Is there a gap in a qubit chain with the moves 010 ↔ 110 and 011 ↔ 101?

Each site of an infinite chain has the states |0⟩, |1⟩, and H = Σhᵢ, where hᵢ acts on 3 consecutive sites as 3P₁ + P₂ + (1/2)P₃, with orthogonal projectors on
P₁: 3|010⟩ − 2|110⟩
P₂: 3|011⟩ − |101⟩
P₃: |000⟩
Bound Δ, the infimum of the positive spectrum over all finite defects and domain walls between zero-energy states.

All bounds are rounded outwards (lower ones down, upper ones up). The percentage width comes from the printed bounds, as does the percentage after “at least”, which is rounded down.

Up to period 3, the repeating pattern on which no term acts is 1.

Upper bounds. H maps a finite defect in such patterns only to other shapes and positions of it, and any positive level among these is at least Δ (z is the Bloch phase per step, tried at ±1). A search of hundreds of defects for low levels gave this example:
- …111 01010110 111… reaches more than 1000 shapes. Keeping 3, 10, 40, 200, 1000 of them, always adding the narrowest neighbour (widths up to 8, 8, 8, 9, 11), and minimizing ⟨H²⟩/⟨H⟩, which ignores zero modes, gives Δ ≤ 3.77, 0.759, 0.621, 0.582, 0.570, the last at z = 1.

On 4 sites, h₁+h₂ splits the strings on which it acts into connected classes:
0000: 1
0001 (and 1 more with this spectrum): 1/2
0010 0110 1010 1110: [[270,−180,0,0], [−180,237,−39,0], [0,−39,283,−180], [0,0,−180,120]]/130, characteristic polynomial x(x − 3)(26x² − 104x + 51), eigenvalues 0, (52 − √1378)/26, 3, (52 + √1378)/26
0011 0101 0111 1011 1101: [[117,−39,0,0,0], [−39,283,0,0,−180], [0,0,117,−39,0], [0,0,−39,130,−39], [0,−180,0,−39,133]]/130, eigenvalues 0, 0.672, 0.906, 1.28, 3.14
0100 1100: [[27,−18], [−18,12]]/13, eigenvalues 0, 3

On 5 sites, h₁+h₂+h₃ has these classes:
00000: 3/2
00001 (and 1 more with this spectrum): 1
00010 00110 01010 01110 10010 10110 11010 11110: [[335,−180,0,0,0,0,0,0], [−180,237,−39,0,0,0,0,0], [0,−39,553,−180,0,0,−180,0], [0,0,−180,237,0,−39,0,0], [0,0,0,0,270,−180,0,0], [0,0,0,−39,−180,250,−39,0], [0,0,−180,0,0,−39,403,−180], [0,0,0,0,0,0,−180,120]]/130, eigenvalues 0.0567, 0.581, 0.740, 1.23, …
the 11 strings connected to 00011: eigenvalues 0.00636, 0.562, 0.609, 0.800, …
00100 01100 10100 11100: [[270,−180,0,0], [−180,237,−39,0], [0,−39,283,−180], [0,0,−180,120]]/130, characteristic polynomial x(x − 3)(26x² − 104x + 51), eigenvalues 0, (52 − √1378)/26, 3, (52 + √1378)/26
01000 11000: [[67,−36], [−36,37]]/26, eigenvalues 1/2, 7/2
01001 11001: [[27,−18], [−18,12]]/13, eigenvalues 0, 3
10001: 1/2

Lower bounds. Let εₘ be the least nonzero level of m consecutive terms with open ends. Terms more than 2 apart commute, so their products are ≥ 0, and ‖h‖ ≤ 3. Squaring the block and adding its translates, as Knabe did, then gives Δ ≥ (mεₘ − 2² × 3)/(m − 2), which no length below makes positive. More flexibly, a semidefinite program makes Σᵢⱼhᵢhⱼ/(m − |i − j|) − γΣhᵢ/m + Y⊗1 − 1⊗Y ≥ 0 on the block, where Y acts on the excited states of m − 1 terms, within each class of strings that they connect. Over all translates Y cancels and only distant products are missing, so H² ≥ γH and Δ ≥ γ.
m | largest matrix | εₘ ≥ | in the class of | unknowns in Y | γ | seconds
3 | 11 | 0.00635 | 00011 | 20 | fails (≈ −2.3) | 0.04
4 | 23 | 0.0563 | 000011 | 116 | fails (≈ −0.58) | 0.06
5 | 47 | 0.0567 | 0001001 | 474 | 0.233 | 0.2
6 | 95 | 0.0641 | 00001001 | 1894 | 0.471 | 2
7 | 191 | 0.0867 | 000001001 | 7542 | 0.519 | 70
8 | 383 | 0.0934 | 0000001001 | – | not run | 0.2

What mattered at m = 6. Each version of that inequality is limited by a worst block state (uncertified), whose products at distance 0, 1, … add up to about the best γ, in units of its energy. With Y = 0 it has 2, 51, 5, 42, ≈0, ≈0% of its energy on successive terms, whereas Y forces equal shares.
version | % of its energy in the leading parts of h | products by distance | γ
Y = 0 | P₁: 79, P₂: 20, P₃: 1 | 2.583, −0.106, −3.563, 0.052, ≈0, ≈0 | none
no products beyond distance 2 | P₂: 85, P₁: 14, P₃: 1 | 1.276, −0.441, −0.583 | 0.252
full | P₂: 87, P₁: 13, the rest: <1 | 1.256, −0.466, −0.466, 0.027, 0.109, 0.011 | 0.471

So 0.519 ≤ Δ ≤ 0.570, a width of 8.9% of the upper bound. The level ε₈ ≤ 0.0935, with 2, 10, 5, 54, 5, 24, ≈0, ≈0% of its energy on successive terms, lies at least 81% below Δ: the ends put it inside the bulk gap.